A moment bootstrap for the Hubbard model on the triangular lattice at n = 3/4

Spin-½ electrons move on an infinite two-dimensional lattice. The bond vectors, in the lattice basis, are (1,0), (0,1), (1,1). Each site has six bonds.

  H = −Σ_bonds t T_ij + Σ_sites U d_i,

with T_ij = Σ_σ (c†_iσ c_jσ + h.c.), n_i = n_i↑ + n_i↓ and d_i = n_i↑ n_i↓. Here t = 1 and U = 2. There are n = 3/4 electrons per site, and e is the ground-state energy per site. Which families of operators raise the lower bound on e most?

Bounds on e are rounded outwards (lower ones down, upper ones up). Gaps and percentages come from the rounded bounds.

For any operators O_a, the matrix ⟨O_a† O_b⟩ is positive semidefinite. The expectation values (moments) of a ground state averaged over the symmetries of H obey this. So the least energy of all symmetric moments that do, and that have the given density, is a lower bound, which a sum of squares certifies. Sites are named by position, so 10 is the site at (1,0). The equation of motion
  [c↑(11), H] = −[c↑(00) + c↑(01) + c↑(10) + c↑(12) + c↑(21) + c↑(22)] + 2 n↓(11) c↑(11)
suggests which O to try.

Positive density matrices on single bonds, kept throughout, give e ≥ −4.2604. At that optimum the amplitudes g = ⟨c†_i↑ c_j↑⟩ around a site have Σg² = 6 × 0.3741² ≈ 0.840, above Pauli's limit ⟨n↑⟩(1 − ⟨n↑⟩) = 0.375 × 0.625 ≈ 0.234. Operators are taken from windows: those of radius 0 to 2, counted in bonds, around the sites 00 01 hold 2, 10 and 24 sites. Taking as O every c_i and c†_i in the largest window gives −2.1486. That optimum has Σg² = 6 × 0.1795² ≈ 0.193. The site is empty, spin up, spin down or doubly occupied with probabilities 0.253, 0.372, 0.372 and 0.003, for which Cauchy–Schwarz allows 0.372(√0.253 + √0.003)² ≈ 0.116, so no state has these moments. Adding b_iσ = (2n_i,−σ − 1)c_iσ gives −1.9208. With windows of radius 0, 1 and 2 this bound is −4.2604, −2.0397 and −1.9208.

Upper bounds come from trial states. Uncorrelated sites, filled at random so as to minimize just the on-site terms, have energy 0. A Hartree–Fock state with no appreciable local spins and about equal densities on all sites gives e ≤ −1.7781. Separate strips holding 5/6 of the bonds, in matrix-product states of bond dimension 50, give e ≤ −1.4935. A gap is the distance from a lower bound to −1.7781, relative to the energy 1.7781 gained over the uncorrelated sites.

Each round now tries every remaining family and keeps the best. One-site operators fill the window of radius 2, and the others that of radius 1, which has 19 bonds. Here a pair i, j is a bond; l is two bonds from i; ñ_i = n_i − 1; S is the spin. Adjoints and all spin components are included. The 4-site ρ is the density matrix of the sites 00 01 10 11. Each entry is the rise of the rounded lower bound, in percent of the distance 0.1427 from −1.9208 to the upper bound, and 0 stands for anything under 0.05.
family | new moments at first | round 1 | round 2 | round 3 | round 4 | round 5
{n_i, n_i², S_i, c†_i c_j} | 139 | 0 | 0 | 0.1 | 0.2 | 0.2
{c_i c_i, c_i c_j} | 55 | 0 | 0 | 0 | 0 | 0
ñ_i c_j | 105 | 0.7 | 0.1 | 0.2 | 0.6 | kept
S_i c_j | 142 | 2.2 | kept | kept | kept | kept
c†_i c_j c_j | 106 | 0.1 | 0.1 | 0.1 | 0.2 | 0.3
S_i S_j | 40 | 0 | 0 | 0 | 0 | 0
ñ_i ñ_j | 17 | 0 | 0 | 0 | 0 | 0
{c†_i b_j, b†_i b_j} | 356 | 0 | 0 | 0 | 0 | 0
ñ_i b_j | 105 | 0.2 | 0.1 | 0.3 | kept | kept
c†_i c_l | 86 | 0 | 0 | 0 | 0 | 0
S_i c_l | 210 | 0.6 | 1.3 | kept | kept | kept
4-site ρ | 261 | 0 | 0 | 0.2 | 0.3 | 0.2
Once S_i c_j is in, the gain from S_i c_l grows from 0.6% to 1.3%.

In the ladder each row adds to those above it. The last columns are some uncertified means at one optimum. Sums and limits use their unrounded values.
added | moments | largest matrix | seconds for this solve alone | lower bound | gap | d_i | T_ij | S_i·S_j | Σg² | its Cauchy–Schwarz limit
bonds only | 10 | 4 | <0.1 | −4.2604 | 140% | 0.115 | 1.497 | −0.203 | 0.840 | 0.231
c_i | 20 | 24 | <0.1 | −2.1486 | 21% | 0.003 | 0.718 | −0.370 | 0.193 | 0.116
b_i | 40 | 48 | <0.1 | −1.9208 | 8.0% | 0.095 | 0.704 | −0.163 | 0.186 | 0.225
S_i c_j | 182 | 86 | 0.5 | −1.9176 | 7.8% | 0.099 | 0.705 | −0.062 | 0.187 | 0.226
S_i c_l | 465 | 124 | 2 | −1.9157 | 7.7% | 0.101 | 0.706 | −0.062 | 0.187 | 0.227
ñ_i b_j | 725 | 162 | 5 | −1.9153 | 7.7% | 0.101 | 0.706 | −0.061 | 0.187 | 0.227
ñ_i c_j | 1000 | 200 | 10 | −1.9145 | 7.7% | 0.102 | 0.706 | −0.061 | 0.187 | 0.227
c†_i c_j c_j | 1358 | 238 | 18 | −1.9141 | 7.6% | 0.102 | 0.706 | −0.061 | 0.187 | 0.227
A spin with six neighbours has Σ_j S_i·S_j ≥ −2. In the row 'c_i', a site holds a spin with probability 0.744, which allows −1.488, yet the sum is −2.223. The later rows respect this to 0.01.

From the bound −1.9141 after round 5, leaving out c_i costs 0.2013; b_i costs 0.0660; S_i c_j costs 0.0027; S_i c_l costs 0.0022; ñ_i c_j costs 0.0009; ñ_i b_j costs 0.0007; c†_i c_j c_j costs 0.0004.

The gap 0.1360 of the best bound splits among the terms of H by the difference of their uncertified means:
term | coefficient per site | mean in the bound | in the best trial state | part of the gap
d_i | 2 | 0.1022 | 0.1406 | 0.077
T_ij | −3 | 0.7062 | 0.6865 | 0.059

Result: −1.9141 ≤ e ≤ −1.7781, a gap of 7.6%.